Ground-state phase diagram of the 3-state Potts model on the breathing square lattice

The infinite breathing square lattice has sites (0,0), (3,0), (0,3), (3,3), repeated with periods (7,0) and (0,7), with metric R² = x² + y². Each site has one of 3 colours s, and H = Σ J δ(sᵢ, sⱼ), counting each pair once, with couplings labelled by symmetry class.

class | R² | example | pairs per site
1 | 9 | (0,0) to (3,0) | 1
2 | 16 | (−4,0) to (0,0) | 1
3 | 18 | (0,0) to (3,3) | 1/2

Bound the ground-state energy per site, E₀, for all real J₁, J₂ and J₃.

With spatial averages P = ⟨δ(sᵢ, sⱼ)⟩, the energy per site is E = J₁P₁ + J₂P₂ + (1/2)J₃P₃. An inequality that holds in every state of a small cluster can be averaged over all the cluster's symmetry images. That makes it a linear constraint on these moments in any configuration, periodic or not. Below, a, b, c, … are the values on a cluster's sites, in order, and brackets give the classes of their pairs.

On the right triangle a (0,0), b (3,0), c (0,3) [ab, ac in class 1; bc in 3], weights −1, 1, 1 give ⟨Σ N²⟩ = 3 − 4P₁ + 2P₃ ≥ 1, or L₁ = 1 − 2P₁ + P₃ ≥ 0. Here N is the total weight of the sites of one colour, and 3 integers with a given sum have the least Σ N² when as equal as possible.
On the square a (0,0), b (3,0), c (0,3), d (3,3) [ab, ac, bd, cd in 1; ad, bc in 3], unit weights give ⟨Σ N²⟩ = 4 + 8P₁ + 4P₃ ≥ 4+1+1, or L₂ = −1 + 4P₁ + 2P₃ ≥ 0.

These, with the obvious P₁ ≥ 0, P₂ ≥ 0, 1 − P₂ ≥ 0, P₃ ≥ 0 and 1 − P₃ ≥ 0, enclose a polytope with 10 vertices. As E is linear, its least value at a vertex bounds E₀ from below.

vertex | k with Lₖ = 0 | P₁ | P₂ | P₃ | E
I | 1 | 1 | 1 | 1 | (2J₁ + 2J₂ + J₃)/2
II | – | 0 | 0 | 1 | J₃/2
III | 2 | 0 | 0 | 1/2 | J₃/4
IV | 1 | 1 | 0 | 1 | (2J₁ + J₃)/2
V | 1 | 1/2 | 1 | 0 | (J₁ + 2J₂)/2
VI | 1 | 1/2 | 0 | 0 | J₁/2
VII | 2 | 1/4 | 0 | 0 | J₁/4
VIII | – | 0 | 1 | 1 | (2J₂ + J₃)/2
IX | 2 | 0 | 1 | 1/2 | (4J₂ + J₃)/4
X | 2 | 1/4 | 1 | 0 | (J₁ + 4J₂)/4

Periodic structures realize these:
I: colour 1 everywhere.
II: colour 1 where x + y ≡ 0, 6 mod 7; otherwise colour 2 (4-site cell).
III: colour 1 where x − y ≡ 4 mod 7; colour 2 for 3; otherwise colour 3 (4-site cell).
IV: colour 1 where x + y ≡ 0, 3, 6 mod 14; otherwise colour 2 (8-site cell).
V: colour 1 where y ≡ 0 mod 2; otherwise colour 2 (8-site cell).
VI: colour 1 where 2x + y ≡ 0, 3 mod 14; colour 2 for 2, 13; otherwise colour 3 (8-site cell).
VII: colour 1 where 2x + y ≡ 2, 3 mod 14; colour 2 for 0, 13; otherwise colour 3 (8-site cell).
VIII: colour 1 where x + y ≡ 0 mod 2; otherwise colour 2 (8-site cell).
IX: colour 1 where x − y ≡ 0, 4, 17 mod 21; colour 2 for 3, 7, 11; otherwise colour 3 (12-site cell).
X: colour 1 at (−4,−4), (0,−4), (−4,0), (0,0); colour 2 at (3,−4), (7,−4), (3,0), (7,0); otherwise colour 3, with periods (14,0), (0,14) (16-site cell).

As all 10 are realized, the bound is always exact. A realized vertex is a ground state wherever no adjacent vertex (in brackets) is lower, for example:
IV: J₂ ≥ 0 (I), J₁ ≤ 0 (II), J₁ + J₃ ≤ 0 (VI).
V: J₁ + J₃ ≥ 0 (I), J₂ ≤ 0 (VI), J₁ ≤ 0 (X).
VI: J₁ + J₃ ≥ 0 (IV), J₂ ≥ 0 (V), J₁ ≤ 0 (VII).
VII: J₃ ≥ J₁ (III), J₁ ≥ 0 (VI), J₂ ≥ 0 (X).
VIII: J₁ ≥ 0 (I), J₂ ≤ 0 (II), J₃ ≤ 0 (IX).
IX: J₂ ≤ 0 (III), J₃ ≥ 0 (VIII), J₁ ≥ J₃ (X).
X: J₁ ≥ 0 (V), J₂ ≤ 0 (VII), J₃ ≥ J₁ (IX).

The last table starts from the box in which each moment has its own range, and admits the Lₖ by cluster size. It counts the region's vertices and those that a structure realizes. The searches whose results were kept took 0.2 s.

inequalities | vertices | realized | relative volume
none | 8 | 4 | 1.45
up to 3 sites | 8 | 6 | 1.09
up to 4 sites | 10 | 10 | 1.00